Ground state of 4 logarithmic charges on the half-line x > −4 beside 2 fixed charges

4 classical unit charges move on the half-line x > −4, with the pair energy −ln|x − x′|. Each also has the energy U(x) = x − 5 ln|x + 4| − (1/2) ln|x|, from a uniform field, a charge 5 fixed at −4 and a charge 1/2 fixed at 0. Find the lowest energy E₀, and how many charges lie on each side of 0.

Bounds, including the cost of any other n, are rounded outwards (lower ones down, upper ones up). Gaps come from the printed bounds.

With the order fixed, and the number n of charges left of 0, every term is convex, so the energy lies above its tangent plane and a stationary point is that sector's minimum. Following Stieltjes, let y = Π(x − x_i). The force on x_i from the other mobile charges is y″/(2y′), and must equal U′ = 1 − 5/(x + 4) − (1/2)/x. So (x² + 4x)y″ + (−2x² + 3x + 4)y′ vanishes at all 4 zeros of y, and is a multiple of y. The leading power fixes the factor as −8x + λ, with λ still free.

Moving −8xy to the left leaves a tridiagonal eigenvalue problem for λ:
1 ↦ 8x
x ↦ 6x² + 3x + 4
x² ↦ 4x³ + 8x² + 16x
x³ ↦ 2x⁴ + 15x³ + 36x²
x⁴ ↦ 24x⁴ + 64x³
The leading minors of λ minus this matrix, by the three-term recursion, are
λ
λ² − 3λ − 32
λ³ − 11λ² − 104λ + 256
λ⁴ − 26λ³ − 83λ² + 2248λ + 768
λ⁵ − 50λ⁴ + 413λ³ + 5648λ² − 39872λ − 51200

The last has 5 real roots. Each gives a y with a different n, as isolating its zeros in interval arithmetic shows, so every sector is covered. Σx and E use the unrounded zeros.
λ | Σx | zeros | n | E, at least
−9.492 | 16.746 | 0.609, 2.408, 5.002, 8.727 | 0 | −34.2404
−1.122 | 12.561 | −1.44, 1.616, 4.303, 8.082 | 1 | −35.308714
7.342 | 8.329 | −1.866, −0.579, 3.434, 7.34 | 2 | −34.3961
19.228 | 2.386 | −2.217, −1.157, −0.273, 6.034 | 3 | −31.0819
34.044 | −5.022 | −2.496, −1.601, −0.764, −0.162 | 4 | −24.6478
Each sector attains its E, so −35.308714 ≤ E₀ ≤ −35.308713, with n = 1. Any other n costs at least 0.91 more. For n = 1, y ≈ x⁴ − 12.56x³ + 34.63x² + 22.72x − 80.96.

Cluster bounds, for comparison. Averaging over all subsets of m charges, E is 12/(m(m − 1)) times the mean energy of a subset in the weaker field tU, with t = (m − 1)/3. The same equation gives a subset's minimum. The last column is the gap per pair, relative to the unit coupling.
m | t | best positions | minimum | factor | lower bound | gap
2 | 1/3 | −1.247, 5.978 | −6.25714 | 6 | −37.543 | 37%
3 | 2/3 | −1.38, 2.629, 7.336 | −18.08195 | 2 | −36.164 | 14%